Is there a complete gap above band 1 of a rectangular lattice with plane group pm?

An atom in the infinite continuum has H = −∇² + V with

V = 2.5 sin y − 2.5 cos x cos y + 2.5 cos x sin y.

The coordinates are the phases bᵢ·r of the cell's reciprocal basis, so ∇² = ∂x² + 1.5∂y², with energies in units of ħ²b₁²/2m. Reciprocal vectors G = (h, j) have integer entries, and |G|² = h² + 1.5j². Bound Δ = min E₂(k) − max E₁(k), over the whole Brillouin zone of the primitive cell.

Bounds are rounded outwards (lower ones down, upper ones up), and squared distances are rounded up. Percentages and bounds on Δ come from the printed numbers, unless marked “before rounding” or “by slope”.

Term by term V ≥ −(2.5×1 + 2.5×1 + 2.5×1) = −7.5, and subdividing the cell proves V ≥ v = −5.6. Treated as separate oscillators (uncertified), the wells give Δ ≈ 2.2.

well at (in units of π) | per primitive cell | V | curvatures κ | quanta √(2κ) | lowest level
(0, 1.65) | 1 | −5.59 | 3.35, 8.39 | 2.59, 4.10 | −2.25
(1, 1) | 1 | −2.50 | 2.50, 3.75 | 2.24, 2.74 | −0.01

Symmetry and time reversal leave 1/4 of the zone, a quadrilateral with corners Γ = (0, 0), X = (1/2, 0), Y = (0, 1/2) and S = (1/2, 1/2), where |k|² ≤ 5/8. Plane waves up to a cutoff give upper bounds. On the rest H(k) ≥ d(G) = (|G| − |k|max)² − 5.6. If every d exceeds −0.5, subtracting Σ V|G⟩⟨G|V/(d + 0.5) over them (Schur) gives a lower matrix, whose levels below −0.5 are lower bounds at every k. Where a coarse search puts the edges, the two matrices give:

G² up to | waves | least d | E₁ at S | E₂ at X
4 | 11 | (√5.5 − 0.791)² − 5.6 ≈ −3.2 | ≤ −1.99, no lower bound | ≤ −0.60, no lower bound
9 | 23 | (√10 − 0.791)² − 5.6 ≈ 0.02 | [−4.41, −2.47] | [−2.40, −0.84]
17.5 | 51 | (√22 − 0.791)² − 5.6 ≈ 9.6 | [−2.5599, −2.5575] | [−0.89529, −0.89439]
38.5 | 103 | (√40 − 0.791)² − 5.6 ≈ 25.0 | [−2.55888, −2.55887] | [−0.89487, −0.89486]

With 103 waves, the symmetry points and corners show that Δ ≤ −0.89 + 2.56 = 1.67:

k | levels for V = 0 | E₁ | E₂
Γ | 0, 1 (×2) | [−2.57, −2.56] | [−0.65, −0.64]
X | 1/4 (×2) | [−2.57, −2.56] | [−0.90, −0.89]
Y | 3/8 (×2) | [−2.57, −2.56] | [−0.64, −0.63]
S | 5/8 (×4) | [−2.56, −2.55] | [−0.87, −0.86]

In between, use that H(k) − |k|² is affine in k. Cut the domain into six cells and freeze the lowest state of each centre. Its energy is at least E₁ and convex in k, so the corners prove E₁ ≤ −2.48:

corners | top Ritz value there
Γ, (0, 1/4), (1/4, 1/4) | −2.51, −2.54, −2.52
Γ, X, (1/4, 1/4) | −2.49, −2.48, −2.52
(0, 1/4), Y, (1/4, 1/4) | −2.54, −2.51, −2.52
(1/4, 1/4), Y, S | −2.52, −2.49, −2.48
(1/4, 1/4), X, (1/2, 1/4) | −2.52, −2.51, −2.54
(1/4, 1/4), (1/2, 1/4), S | −2.52, −2.54, −2.50

For E₂, cut the domain afresh, and in each cell add to the lower matrix a large multiple of the projector on the centre's lowest state. That has rank one, so the least eigenvalue μ is still at most E₂. For any point c, μ − |k − c|² is concave in k, so its least value at the corners bounds the whole cell. With rounded entries this gives E₂ ≥ −0.93:

corners | μ there | c | squared distance to c | least difference
Γ, Y, (1/4, 1/4) | −0.65, −0.64, −0.83 | (1/4, 1/4) | 0.16, 0.16, 0 | −0.83
Γ, (1/4, 0), (1/4, 1/4) | −0.67, −0.82, −0.81 | (0.25, 0.11) | 0.09, 0.02, 0.03 | −0.84
(1/4, 0), X, (1/4, 1/4) | −0.82, −0.92, −0.81 | (0.46, 0.04) | 0.05, 0.01, 0.12 | −0.93
(1/4, 1/4), Y, S | −0.81, −0.69, −0.92 | (0.46, 0.46) | 0.12, 0.22, 0.01 | −0.93
(1/4, 1/4), X, (1/2, 1/4) | −0.83, −0.91, −0.89 | (0.5, 0.1) | 0.10, 0.02, 0.04 | −0.93
(1/4, 1/4), (1/2, 1/4), S | −0.83, −0.89, −0.88 | (0.5, 0.36) | 0.09, 0.02, 0.03 | −0.92

Conversely, E₁ ≥ −2.558878 at S and E₂ ≤ −0.894867 at X, so Δ ≤ 1.664011. The slack is the distance to that, as a share of its size. Now bisect the worst cell repeatedly, each half keeping its parent's bound if that is better. Here the corner values and distances aren't rounded. For comparison, the last column uses only that √(E + 5.6) has slope at most 1 in k, with at least as many cells.

cells | max E₁ ≤ | min E₂ ≥ | Δ ≥ | slack | time | Δ ≥, by slope
2 + 2 | −2.36 | −1.01 | 1.35 | 19% | 38 ms | −1.75
6 + 6 | −2.484 | −0.921 | 1.563 | 6.1% | 0.1 s | −0.38
24 + 24 | −2.539 | −0.896 | 1.643 | 1.3% | 0.6 s | 0.64
100 + 100 | −2.5560 | −0.8949 | 1.6611 | 0.17% | 2.7 s | 1.19
400 + 100 | −2.558839 | −0.894869 | 1.663970 | 0.0025% | 4.8 s | 1.45

So 1.663970 ≤ Δ ≤ 1.664011, and the gap is complete. Before rounding, the cutoff's uncertainty in the two levels behind the upper bound makes up 11% of this interval. Discarding the cells whose bounds rule them out puts the minimum within 0.0062 of X, up to symmetry. The oscillator estimate is about 1.3 times the gap.

The same proof at other depths gives:

V scaled by | max E₁ | min E₂ | Δ
0.25 | [0.02, 0.03] | [0.16, 0.17] | [0.13, 0.15]
0.5 | [−0.74, −0.73] | [−0.09, −0.08] | [0.64, 0.66]
0.75 | [−1.62, −1.60] | [−0.44, −0.43] | [1.16, 1.19]
1 | [−2.558878, −2.558839] | [−0.894869, −0.894867] | [1.663970, 1.664011]